Temple and Lehmann bounds for an attractive power law in the s wave

In the continuum in three dimensions, H = −∇² + V(r) (ħ = 1, mass ½), with V(r) = −1/r^(2/3). Bound the lowest level E with ℓ = 0, using N-term polynomials in r times r e^(−0.4r) or in r² times r e^(−0.06r²) as reduced radial functions. Errors are relative to the binding energy.

Bounds are rounded outwards (lower ones down, upper ones up), and Temple's parameter ρ is rounded down. Errors and the gap come from the printed numbers.

Temple's bound, E ≥ ⟨H⟩ − σ²/(ρ − ⟨H⟩) with σ² = ⟨H²⟩ − ⟨H⟩², follows from (H − E)(H − ρ) ≥ 0. It needs a ρ above ⟨H⟩ and no higher than the rest of this sector's spectrum. Interval arithmetic shows V ≥ −0.0964 − 1.24/r. That Coulomb potential, a constant plus −b/r with b = 1.24, adds −b²/(2n + 2)² to that constant for n nodes. It therefore has its second level at −0.0964 − (1.24/4)² ≈ −0.1925, so take ρ = −0.1925. For reference, node counting gives −0.35538270 < E < −0.35538269. The tables give the N-term Ritz upper bound, that state's variance and Temple bound, and Lehmann's lower bound. Brackets give errors from the middle of the node count's interval.

For u = r e^(−0.4r), Hu/u = 0.8/r − 1/r^(2/3) − 0.16. ⟨1/r⟩ = 2/5 = 0.4 and ⟨1/r^(2/3)⟩ ≈ 0.513031, so ⟨H⟩ ≈ −0.353031. The square is 0.64/r² − 1.6/r^(5/3) + 1/r^(4/3) − 0.256/r + 0.32/r^(2/3) + 0.0256, so ⟨H²⟩ ≈ 0.204800 − 0.492510 + 0.335214 − 0.102400 + 0.164170 + 0.025600 ≈ 0.134874 and σ² ≈ 0.010243. Temple subtracts 0.010243/0.16053 ≈ 0.06381.
With u normalized and ru added, the matrices of 1, H and H² are S ≈ [[1, 3.75], [3.75, 18.75]], H ≈ [[−0.353031, −1.29634], [−1.29634, −5.23475]] and G ≈ [[0.134874, 0.401554], [0.401554, 2.06683]]. From the unrounded entries, Ritz's equation is λ² + 0.454726λ + 0.0357400 ≈ 0. Lehmann's bound, the best Temple bound in the span, is the root below ρ of det(G − ρH − λ(H − ρS)), here λ² − 1.50738λ − 0.691392 ≈ 0.
N | Ritz | its σ² | its Temple bound | Lehmann
1 | −0.3530 (0.67%) | 0.0102 | −0.417 (17%) | −0.417 (17%)
2 | −0.3536 (0.50%) | 0.0148 | −0.446 (25%) | −0.369 (3.8%)
3 | −0.35479 (0.17%) | 0.00716 | −0.399 (12%) | −0.367 (3.3%)
4 | −0.35524 (0.040%) | 0.00333 | −0.376 (5.8%) | −0.3614 (1.7%)
6 | −0.355364 (0.0053%) | 0.00129 | −0.3633 (2.2%) | −0.3582 (0.79%)
8 | −0.3553770 (0.0016%) | 0.000762 | −0.3601 (1.3%) | −0.3571 (0.48%)
At N = 8 (0.1 s), the Ritz state's innermost 1% of probability carries 98% of σ², and its outermost 1% carries under 1%. The node count's ρ = −0.169 would take Lehmann's bound to −0.35611 (0.20%).

For u = r e^(−0.06r²), Hu/u = −1/r^(2/3) + 0.36 − 0.0144r². ⟨1/r^(2/3)⟩ ≈ 0.5163356 and ⟨r²⟩ = 25/2 = 12.5, so ⟨H⟩ ≈ −0.3363356. The square is 1/r^(4/3) − 0.72/r^(2/3) + 0.1296 + 0.0288r^(4/3) − 0.010368r² + 0.00020736r⁴, so ⟨H²⟩ ≈ 0.30987597 − 0.37176164 + 0.12960000 + 0.14457397 − 0.12960000 + 0.05400000 ≈ 0.1366883 and σ² ≈ 0.023567. Temple subtracts 0.023567/0.14384 ≈ 0.1638.
Adding r²u gives S ≈ [[1, 12.5], [12.5, 260.417]], H ≈ [[−0.336336, −4.26993], [−4.26993, −56.2626]] and G ≈ [[0.136688, 1.61138], [1.61138, 23.7915]]. From the unrounded entries, Ritz's equation is λ² + 0.356177λ + 0.00663190 ≈ 0. Lehmann's is λ² + 0.245827λ − 0.119357 ≈ 0.
N | Ritz | its σ² | its Temple bound | Lehmann
1 | −0.336 (5.5%) | 0.0236 | −0.501 (41%) | −0.501 (41%)
2 | −0.336 (5.5%) | 0.0231 | −0.497 (40%) | −0.490 (38%)
3 | −0.3496 (1.6%) | 0.0166 | −0.456 (28%) | −0.431 (21%)
4 | −0.3499 (1.5%) | 0.0164 | −0.455 (28%) | −0.430 (21%)
6 | −0.3527 (0.75%) | 0.0134 | −0.437 (23%) | −0.411 (16%)
8 | −0.3537 (0.47%) | 0.01146 | −0.425 (20%) | −0.401 (13%)
At N = 8 (0.1 s), the Ritz state's innermost 1% of probability carries 73% of σ², and its outermost 1% carries 1%.

With ρ = −0.1925, the tables give at best −0.3571 ≤ E ≤ −0.3553770, a gap of 0.48%.